Temple's bound for an excited level of H₅⁴⁺ as a piece of the face-centred cubic lattice

Nuclei 1–5, each of charge 1, are fixed at (0,0,0), (0,0,2), (1,0,1), (1,2,1) and (2,1,1), in units of 2.5/√2. An electron in ℝ³, at distances r₁, …, r₅ from them, has H = −½Δ − 1/r₁ − … − 1/r₅ in atomic units. We enclose the lowest level E that transforms like z under Cs, about the centroid, from a trial function's mean ⟨H⟩ and variance σ².

Bounds are rounded outwards (lower ones down, upper ones up), and gaps come from the printed numbers. Each basis's ⟨H⟩ and Eckart's numerator are rounded up, and ρ and Eckart's denominator down.

The point group Cs makes the sites within {1,2} equivalent. The distances, which the sums use unrounded, are
site | to 1 | to 2 | to 3 | to 4 | to 5 | others' charge/distance, summed
1 | 0 | 3.54 | 2.5 | 4.33 | 4.33 | 1.14
3 | 2.5 | 2.5 | 0 | 3.54 | 2.5 | 1.48
4 | 4.33 | 4.33 | 3.54 | 0 | 2.5 | 1.14
5 | 4.33 | 4.33 | 2.5 | 2.5 | 0 | 1.26

All trial functions below have E's symmetry. If ρ is at most the next level of that symmetry, then ⟨(H−E)(H−ρ)⟩ ≥ 0, so E ≥ ⟨H⟩ − σ²/(ρ − ⟨H⟩) once ⟨H⟩ < ρ. Birman–Schwinger with N Sturmian shells on each of the 5 sites and a bounded tail certifies these floors under the first three such levels:
N | lowest | second | third | time
2 | −2.73 | −1.80 | −1.71 | 20 ms
4 | −1.76 | −1.25 | −1.04 | 20 ms
6 | −1.62 | −1.18 | −0.987 | 60 ms
8 | −1.60 | −1.17 | −0.983 | 0.2 s
11 | −1.586 | −1.164 | −0.9811 | 1.7 s
So take ρ = −1.17.

As a first trial function u, add up
4e^(−0.15rᵢ²) + 10e^(−0.8rᵢ²) + 5e^(−5rᵢ²) for i = 1, and its negative for i = 2.
With T = −½Δ and V = T − H, normalized u has ⟨T⟩ = 0.716, ⟨V⟩ = 2.227, ‖Tu‖² = 1.464, 2⟨Tu,Vu⟩ = 5.101 and ⟨V²⟩ = 6.238. So ⟨H⟩ is in [−1.512, −1.511] and σ² = ‖Hu‖² − ⟨H⟩² ≈ 1.464 − 5.101 + 6.238 − 2.284, from unrounded integrals, is at most 0.317, which gives E ≥ −1.512 − 0.317/0.341 ≥ −2.45.

Now give each site Gaussians with exponents 0.015×2.5ʲ, j = 0–32 for s, 0–16 for p, 0–7 for d and 2–5 for f, and keep their combinations of that symmetry; the interval integrals take 8.4 s. Temple uses the Ritz vector, and Lehmann's bound is Temple's maximized over the basis, which grows in j or in angular momentum, whichever gives the smaller σ². The split is the percentage of σ² within 0.1 of a site, from 0.1 to 1, and beyond 1 (uncertified).
basis | size | ⟨H⟩ | σ² ≤ | split | Temple | Lehmann | its gap/(−E)
s, j≤4 | 5 | −1.491 | 0.433 | 38/50/12 | −2.84 | −2.58 | 69%
s, j≤7 | 8 | −1.528 | 0.252 | 77/13/10 | −2.24 | −2.11 | 37%
s, j≤11 | 12 | −1.529 | 0.0754 | 55/12/33 | −1.74 | −1.73 | 13%
s, j≤16 | 17 | −1.529 | 0.0381 | 11/23/66 | −1.64 | −1.64 | 7.0%
sp, j≤16 | 119 | −1.5761 | 0.00876 | 42/8/50 | −1.598 | −1.596 | 1.3%
spd, j≤16 | 207 | −1.57926 | 0.00391 | 93/1/6 | −1.5889 | −1.5877 | 0.53%
spd, j≤21 | 212 | −1.57926 | 0.000643 | 58/5/37 | −1.5809 | −1.5808 | 0.098%
spd, j≤26 | 217 | −1.579268 | 0.000310 | 12/11/77 | −1.58003 | −1.57989 | 0.039%
spdf, j≤26 | 281 | −1.579347 | 6.45×10⁻⁵ | 59/11/30 | −1.57951 | −1.57949 | 0.0091%
spdf, j≤32 | 287 | −1.5793476 | 2.94×10⁻⁵ | 11/23/66 | −1.579420 | −1.579404 | 0.0036%
In the last row Temple's bound is 2.94×10⁻⁵/0.409 ≈ 7.2×10⁻⁵ under ⟨H⟩, and beats the Sturmian floor −1.586.

Raising the top exponent from 34925 to 3.4×10⁶ divides σ² by 6.1 and lifts Temple's bound by 0.0080, while the unrounded ⟨H⟩ moves by 4×10⁻⁹.

Leaving out some of the 287 functions moves the two unrounded bounds as follows:
left out | ⟨H⟩ rises by | Lehmann falls by
j>11 | 3.7×10⁻⁶ | 0.026
exponents up to 0.0375 | 2.6×10⁻⁷ | 9.4×10⁻⁷
p | 0.0038 | 0.0098
d | 0.0020 | 0.0050
f | 8.0×10⁻⁵ | 0.00040
those on {1,2} | 0.070 | 0.079
those on {3} | 0.00075 | 0.0052
those on {4} | 7.1×10⁻⁵ | 0.00016
those on {5} | 7.7×10⁻⁵ | 0.00018

The second level's floor from N = 2, −1.80, is under E itself and can't serve as ρ. With ρ = −1.25 from N = 4, Temple's last gap would be 8.9×10⁻⁵ in place of 7.2×10⁻⁵. Lehmann's method with two levels under ρ = −0.982 gives E ≥ −1.579386. Its floor for the second level of this symmetry, with the second Ritz value, puts that level in [−1.16164, −1.16133], which is [0.41770, 0.41806] above E. By Eckart's inequality, at most (⟨H⟩ − E)/(ρ − E) ≤ 3.9×10⁻⁵/0.409 ≤ 9.6×10⁻⁵ of the last Ritz vector's squared norm lies outside the true state. Altogether −1.579386 ≤ E ≤ −1.5793476.